Order of two Bloch levels at A in a hexagonal lattice with space group P3̄m1

A particle in the infinite continuum has H = −∇² + V, with

V = −0.3 C₁ + 0.2 C₂ − 0.1 C₃
C₁ = cos z
C₂ = cos x + cos y + cos(x − y)
C₃ = cos(x + z) + cos(y − z) + cos(x − y − z)

The coordinates are the phases bᵢ·r of the cell's reciprocal basis, so ∇² = ∂x² + ∂x∂y + ∂y² + 0.5∂z², with energies in units of ħ²b₁²/2m. Reciprocal vectors G = (h, j, l) have integer entries, and |G|² = h² + hj + j² + 0.5l².

At Bloch vector k = (0, 0, 1/2), sector A is even under (x, y, z) → (−x + y, y, z) and (−x, −x + y, −z). Sector B is even under (−x + y, y, z), and odd under (y, −x + y, −z). Bound their lowest levels, E_A and E_B, and Δ = E_B − E_A.

Bounds are rounded outwards (lower ones down, upper ones up), and each term in a sum's upper bound is rounded up. Percentages and bounds on Δ come from the printed numbers.

Term by term V ≥ −(0.3×1 + 0.2×3 + 0.1×3) = −1.2, and subdividing the cell proves V ≥ v = −0.601.

Sector A has symmetrized waves of kinetic energy 0.125, 1.125, 1.125, …, of which five are needed.

function | kinetic energy t | mean square
f₁ = cos(z/2) | 0.125 | 1/2
f₂ = cos(x + z/2) + cos(y − z/2) + cos(x − y − z/2) | 1.125 | 3/2
f₃ = cos(x − z/2) + cos(y + z/2) + cos(x − y + z/2) | 1.125 | 3/2
f₄ = cos(3z/2) | 1.125 | 1/2
f₅ = cos(x + 3z/2) + cos(y − 3z/2) + cos(x − y − 3z/2) | 2.125 | 3/2

C₁f₁ = (1/2) f₁ + (1/2) f₄
C₂f₁ = (1/2) f₂ + (1/2) f₃
C₃f₁ = (1/2) f₂ + (1/2) f₅
Vf₁ = −0.15 f₁ + 0.05 f₂ + 0.1 f₃ − 0.15 f₄ − 0.05 f₅

So f₁ has energy θ = 0.125 − 0.15 = −0.025, and squared couplings (after normalization) w₂ = 0.05²×3 = 0.0075, w₃ = 0.1²×3 = 0.03, w₄ = 0.15² = 0.0225 and w₅ = 0.05²×3 = 0.0075. Orthogonal to f₁, H ≥ t + v ≥ 1.125 − 0.601 = 0.524. By the Schur complement, any E below 0.524 with Σ w/(t + v − E) ≤ θ − E is a lower bound. At E = −0.123 the sum is 0.06/0.647 + 0.0075/1.647 ≤ 0.0928 + 0.0046 = 0.0974, and θ − E = 0.098, so E_A ≥ −0.123. Temple's inequality, with variance Σw = 0.0675 and the second level at least 0.524, gives −0.025 − 0.0675/0.549 ≥ −0.148. V averages −0.1 in f₃, so f₁ + u f₃ has energy (−0.025 + 0.6 u + 3.075 u²)/(1 + 3 u²), and u = −0.093 gives E_A ≤ −0.052.

Sector B starts at t = 0.125, 1.125, 1.125, …, of which five are needed.

function | t | mean square
g₁ = sin(z/2) | 0.125 | 1/2
g₂ = sin(x + z/2) − sin(y − z/2) − sin(x − y − z/2) | 1.125 | 3/2
g₃ = sin(x − z/2) − sin(y + z/2) − sin(x − y + z/2) | 1.125 | 3/2
g₄ = sin(3z/2) | 1.125 | 1/2
g₅ = sin(x + 3z/2) − sin(y − 3z/2) − sin(x − y − 3z/2) | 2.125 | 3/2

C₁g₁ = −(1/2) g₁ + (1/2) g₄
C₂g₁ = (1/2) g₂ − (1/2) g₃
C₃g₁ = −(1/2) g₂ + (1/2) g₅
Vg₁ = 0.15 g₁ + 0.15 g₂ − 0.1 g₃ − 0.15 g₄ − 0.05 g₅

Here θ = 0.125 + 0.15 = 0.275, and w₂ = 0.15²×3 = 0.0675, w₃ = 0.1²×3 = 0.03, w₄ = 0.15² = 0.0225 and w₅ = 0.05²×3 = 0.0075. E must stay below 1.125 − 0.601 = 0.524. At E = 0.02 the sum is 0.12/0.504 + 0.0075/1.504 ≤ 0.239 + 0.005 = 0.244, and θ − E = 0.255, so E_B ≥ 0.02. Temple's inequality, with variance Σw = 0.1275, gives 0.275 − 0.1275/0.249 ≥ −0.24. V averages 0 in g₂, so g₁ + u g₂ has energy (0.275 + 0.9 u + 3.375 u²)/(1 + 3 u²), and u = −0.16 gives E_B ≤ 0.21.

So far 0.072 ≤ Δ ≤ 0.333, which already puts A lower. Now let P project on a sector's n functions of least kinetic energy, listed above or not. Ritz's upper bound ignores the rest. Schur's lower bound keeps the couplings to them, but lowers V to −0.601 among them. Aronszajn's lowers W = V + 0.601 ≥ 0 to WP(PWP)⁻¹PW, and also bounds the second level, which Temple's inequality needs.

sector | n | Ritz (upper) | Schur | Aronszajn | Temple | (upper − best lower)/splitting | time
A | 1 | −0.025 | −0.123 | −0.107 | −0.148 | 33% | 5 ms
A | 4 | −0.0731 | −0.0771 | −0.0769 | −0.0799 | 1.5% | 5 ms
A | 13 | −0.076263 | −0.076276 | −0.076275 | −0.076321 | 0.0048% | 5 ms
A | 35 | −0.07627392 | −0.07627393 | −0.07627393 | −0.07627394 | 4.0×10⁻⁶% | 7 ms
B | 1 | 0.28 | 0.02 | 0.07 | −0.24 | 85% | 5 ms
B | 4 | 0.1758 | 0.1706 | 0.1709 | 0.1610 | 2.0% | 5 ms
B | 13 | 0.171952 | 0.171905 | 0.171905 | 0.171619 | 0.019% | 5 ms
B | 35 | 0.17191020 | 0.17191019 | 0.17191019 | 0.17191012 | 4.0×10⁻⁶% | 7 ms

Hence 0.24818411 ≤ Δ ≤ 0.24818413, and A is lower. Among all the levels at this k (uncertified), E_A is band 1 and E_B is band 2.

First-order perturbation theory gives Δ = 0.3. Second order gives −0.025 − 0.06/1 − 0.0075/2 ≈ −0.0888 for A, which is provably too low, by about 5.0% of |Δ|. For B it gives 0.275 − 0.12/1 − 0.0075/2 ≈ 0.1513, which is provably too low, by about 8.3% of |Δ|.

Against E_B ≈ 0.17191020, at n = 13 the Ritz value, 0.17195145, is 0.00004125 too high and the Schur bound, 0.17190505, is 0.00000515 too low. The omitted part of the state has mean kinetic energy 5.3 and mean potential −0.05 (uncertified), where the bound assumes −0.601. Giving every omitted function the least of their kinetic energies, 5.125, makes the Schur bound 0.17190297, which multiplies its error by 1.4. Using the floor −1.2 instead makes the Schur bound 0.17189787, which multiplies its error by 2.4.